Anisotropic two-mode Rabi model with a Kerr term: lowest level of a sector

A doublet (σz = ±1, σ₊ = σ₋† = |↑⟩⟨↓|) couples to untruncated oscillators a and b. In units of a's quantum,
H = a†a + b†b + σz + 0.05a†²a² + 0.2(abσ₊ + a†b†σ₋) + 0.1(a†b†σ₊ + abσ₋).
Enclose the lowest energy E among the states that H connects to |0,0,↓⟩ (no quanta in a, none in b).

Bounds are rounded outwards (lower ones down, upper ones up). Gaps, misses and percentage errors come from the printed numbers.

abσ₊ annihilates |0,0,↓⟩, and a†b†σ₊ and a†b†σ₋ alternately generate |0,0,↓⟩, |1,1,↑⟩, |2,2,↓⟩, |3,3,↑⟩, |4,4,↓⟩, …. In this chain d(n) = ⟨n|H|n⟩ and β(n) = ⟨n−1|H|n⟩², counting sites from 0.
|2j,2j,↓⟩: d(2j) = 2j + 2j − 1 + 0.05(2j)(2j−1) = 0.2j² + 3.9j − 1, β(2j) = 0.04(2j)².
|2j+1,2j+1,↑⟩: d(2j+1) = (2j+1) + (2j+1) + 1 + 0.05(2j+1)(2j) = 0.2j² + 4.1j + 3, β(2j+1) = 0.01(2j+1)².
Thus d = −1, 3, 3.1, 7.3, 7.6, 12, 12.5, 17.1, … and β = 0, 0.01, 0.16, 0.09, 0.64, 0.25, 1.44, 0.49, ….

For any weight q > 0, a link can lower the energy by at most qψ(n)² + (β/q)ψ(n−1)², by a completed square. So H ≥ diag R, with R(n) = d(n) − q(n) − β(n+1)/q(n+1) and q(0) = 0. The weights q(2j) = 2j and q(2j+1) = 2.5(2j+1) give
R(2j) = 0.2j² + 3.9j − 1 − 2j − 0.004(2j+1) = 0.2j² + 1.892j − 1.004,
R(2j+1) = 0.2j² + 4.1j + 3 − 2.5(2j+1) − 0.04(2j+2) = 0.2j² − 0.98j + 0.42.
So R = −1.004, 0.42, 1.088, −0.36, 3.58, … and E ≥ R(0) = −1.004.

Now keep sites 0 to 3 exact. For the tail, q(2j) = 2(2j) and q(2j+1) = 2(2j+1) give
R(2j) = 0.2j² + 3.9j − 1 − 2(2j) − 0.005(2j+1) = 0.2j² − 0.11j − 1.005,
R(2j+1) = 0.2j² + 4.1j + 3 − 2(2j+1) − 0.02(2j+2) = 0.2j² + 0.06j + 0.96.
Beyond site 3, R(n) ≥ R(4) = −0.425 ≥ x = −1.0027, so there the pivots of H − x, eliminated inwards by p(n) = d(n) − x − β(n+1)/p(n+1), are at least q(n). From q(4) = 8, rounding down:
p(3): 8.3027 − 0.64/8 → 8.2227
p(2): 4.1027 − 0.09/8.2227 → 4.0917
p(1): 4.0027 − 0.16/4.0917 → 3.9635
p(0): 0.0027 − 0.01/3.9635 → 0.0001
All are positive, so E ≥ −1.0027. The state ψ = (200, −5) has Σψ² = 40025 and Σdψ² = −40000 + 75 = −39925, and the links subtract 2(1000√0.01) ≥ 200, so ⟨H⟩ ≤ (−39925 − 200)/40025 ≤ −1.0024.

The coupling lowers the level by S = d(0) − E ≈ 0.00252. Each row is a separate certificate, whose pivots keep more digits than the worked ones.
last site kept | lower (pivots) | upper (chain cut there) | gap/S | time
1 | −1.002524 | −1.002498 | 0.010 | 4 ms
2 | −1.002523100 | −1.002523008 | 3.7e-5 | 4 ms
3 | −1.0025230746 | −1.0025230739 | 2.8e-7 | 3 ms

The bound −1.004 misses by 59% of S, of which 62% is ⟨R⟩ − R(0) and 38% the dropped squares. Uncertified, ⟨a†a⟩ ≈ 6.48e-4, ⟨b†b⟩ ≈ 6.48e-4 and ⟨σz⟩ ≈ −0.999.

Second-order perturbation theory about site 0 gives −1 − 0.01/4 ≈ −1.002500000, which is too high by 0.92% of S. Fourth order adds (0.01/4²)(0.01/4 − 0.16/4.1) ≈ −0.000022828, and the sum, −1.002522828, is too high by 0.0098% of S. Without the odd links (rotating-wave approximation) the lowest level is the unpaired |0,0,↓⟩, at −1, which is too high by 100% of S.

With the couplings scaled by λ, new round weights, and the miss and S taken from each row's upper bound:
λ | bound from the least R | E | its miss/S
0.25 | −1.0002500 | [−1.0001564, −1.0001563] | 60%
0.5 | −1.001000 | [−1.000627, −1.000626] | 60%
1.5 | −1.00900 | [−1.00575, −1.00574] | 57%
2 | −1.02000 | [−1.01039, −1.01038] | 93%
3 | −1.0450 | [−1.0246, −1.0245] | 84%